Four strictly correlated electrons in a dot of 13 squares

In the continuous plane, the density ρ is constant on unit squares, listed with their lowest corners: A (1,0) 0.25, B (2,0) 0.2, C (3,0) 0.15, D (0,1) 0.3, E (1,1) 0.4, F (2,1) 0.3, G (3,1) 0.2, H (1,2) 0.7, J (2,2) 0.4, K (3,2) 0.2, L (1,3) 0.4, M (2,3) 0.3, P (3,3) 0.2. Pairs at distance d repel with w = 1/d. V is the least mean repulsion of any plan, a joint distribution of the 4 positions with density ρ.

Bounds on V are rounded outwards (lower ones down, upper ones up). Gaps come from the printed numbers.

With ∫rρ = (8.4, 8.5) and ∫r²ρ ≈ 43.37, the mean d² of a pair is at most (2/3)(43.37 − 142.81/4) ≈ 5.11, which would need a fixed centre of mass. As w is falling and convex in d², V ≥ 2.654.

A plan on cell centres becomes a continuous one, with the same distances, when all particles slide together across their cells. This one gives V ≤ 3.273:
probability | cells | d² | repulsion, rounded
0.1 | AGHM | 5, 4, 10, 5, 5, 2 | 0.4472 + 0.5000 + 0.3162 + 0.4472 + 0.4472 + 0.7071 = 2.8649
0.1 | AHJP | 4, 5, 13, 1, 5, 2 | 0.5000 + 0.4472 + 0.2774 + 1.0000 + 0.4472 + 0.7071 = 3.3789
0.05 | AHKL | 4, 8, 9, 4, 1, 5 | 0.5000 + 0.3536 + 0.3333 + 0.5000 + 1.0000 + 0.4472 = 3.1341
0.15 | BEJL | 2, 4, 10, 2, 4, 2 | 0.7071 + 0.5000 + 0.3162 + 0.7071 + 0.5000 + 0.7071 = 3.4375
0.05 | BHKL | 5, 5, 10, 4, 1, 5 | 0.4472 + 0.4472 + 0.3162 + 0.5000 + 1.0000 + 0.4472 = 3.1578
0.15 | CEJL | 5, 5, 13, 2, 4, 2 | 0.4472 + 0.4472 + 0.2774 + 0.7071 + 0.5000 + 0.7071 = 3.0860
0.1 | DFHK | 4, 2, 10, 2, 2, 4 | 0.5000 + 0.7071 + 0.3162 + 0.7071 + 0.7071 + 0.5000 = 3.4375
0.1 | DFHM | 4, 2, 8, 2, 4, 2 | 0.5000 + 0.7071 + 0.3536 + 0.7071 + 0.5000 + 0.7071 = 3.4749
0.1 | DFHP | 4, 2, 13, 2, 5, 5 | 0.5000 + 0.7071 + 0.2774 + 0.7071 + 0.4472 + 0.4472 = 3.0860
0.1 | EGHM | 4, 1, 5, 5, 5, 2 | 0.5000 + 1.0000 + 0.4472 + 0.4472 + 0.4472 + 0.7071 = 3.5487

For a lower bound, take any plan and round each coordinate up or down at random, independently and without bias, to a mesh of spacing h. That adds a variance of h²/6 on average, so if w″ ≤ κ the repulsion rises by at most κh²/6 for each pair and axis, or 2κh² in all. Lowering 1/d to (3c² − d²)/(2c³) for d < c makes κ = 2/c³. Whatever the plan, each cell's weight goes equally to its corners, giving node occupations m. So for any potential u on the nodes, the rounded plan costs at least the mesh bound, Σmu + min(repulsion − Σu), minimized over all their configurations. For h = 1 and c = 2.2, with an optimal u rounded:
y = 0, x = 1, 2, 3, 4: m = 0.0625, 0.1125, 0.0875, 0.0375; u = 0.197, 0.281, 0.187, 0
y = 1, x = 0, 1, 2, 3, 4: m = 0.075, 0.2375, 0.2875, 0.2125, 0.0875; u = 0.164, 0.499, 0.636, 0.505, 0.17
y = 2, x = 0, 1, 2, 3, 4: m = 0.075, 0.35, 0.45, 0.275, 0.1; u = 0.284, 0.649, 0.836, 0.664, 0.299
y = 3, x = 1, 2, 3, 4: m = 0.275, 0.45, 0.275, 0.1; u = 0.547, 0.705, 0.594, 0.247
y = 4, x = 1, 2, 3, 4: m = 0.1, 0.175, 0.125, 0.05; u = 0.252, 0.381, 0.277, 0.06
Rounded down, Σmu is 2.1185 and the minimum is 0.5366, with particles at (3, 1), (1, 2), (1, 2) and (3, 4).

Finer meshes, with upper bounds from sliding plans across cells of side h (the best of which stands for V in gap/V), give
h | nodes | c | mesh bound | 2κh², rounded up | V ≥ | V ≤ | gap/V | time
1 | 22 | 2.2 | 2.655 | 0.376 | 2.279 | 3.273 | 33% | 0.03 s
1/2 | 69 | 1.8 | 2.888 | 0.172 | 2.716 | 3.085 | 12% | 0.6 s
1/3 | 142 | 1.7 | 2.939 | 0.091 | 2.848 | 3.053 | 6.7% | 8 s

Averages over the finest plan (uncertified):
one electron in | the others' centre | nearest neighbour
A, around (1.5, 0.5) | (2.2, 2.6) | 1.8
B, around (2.5, 0.5) | (2.0, 2.7) | 1.9
C, around (3.5, 0.5) | (1.8, 2.4) | 2.1
D, around (0.5, 1.5) | (2.5, 2.4) | 1.7
E, around (1.5, 1.5) | (2.4, 2.3) | 1.5
F, around (2.5, 1.5) | (1.9, 2.4) | 1.6
G, around (3.5, 1.5) | (1.7, 2.3) | 1.9
H, around (1.5, 2.5) | (2.3, 2.0) | 1.5
J, around (2.5, 2.5) | (2.0, 2.0) | 1.4
K, around (3.5, 2.5) | (1.6, 2.0) | 1.7
L, around (1.5, 3.5) | (2.3, 1.6) | 1.5
M, around (2.5, 3.5) | (1.9, 1.6) | 1.6
P, around (3.5, 3.5) | (1.7, 1.9) | 1.9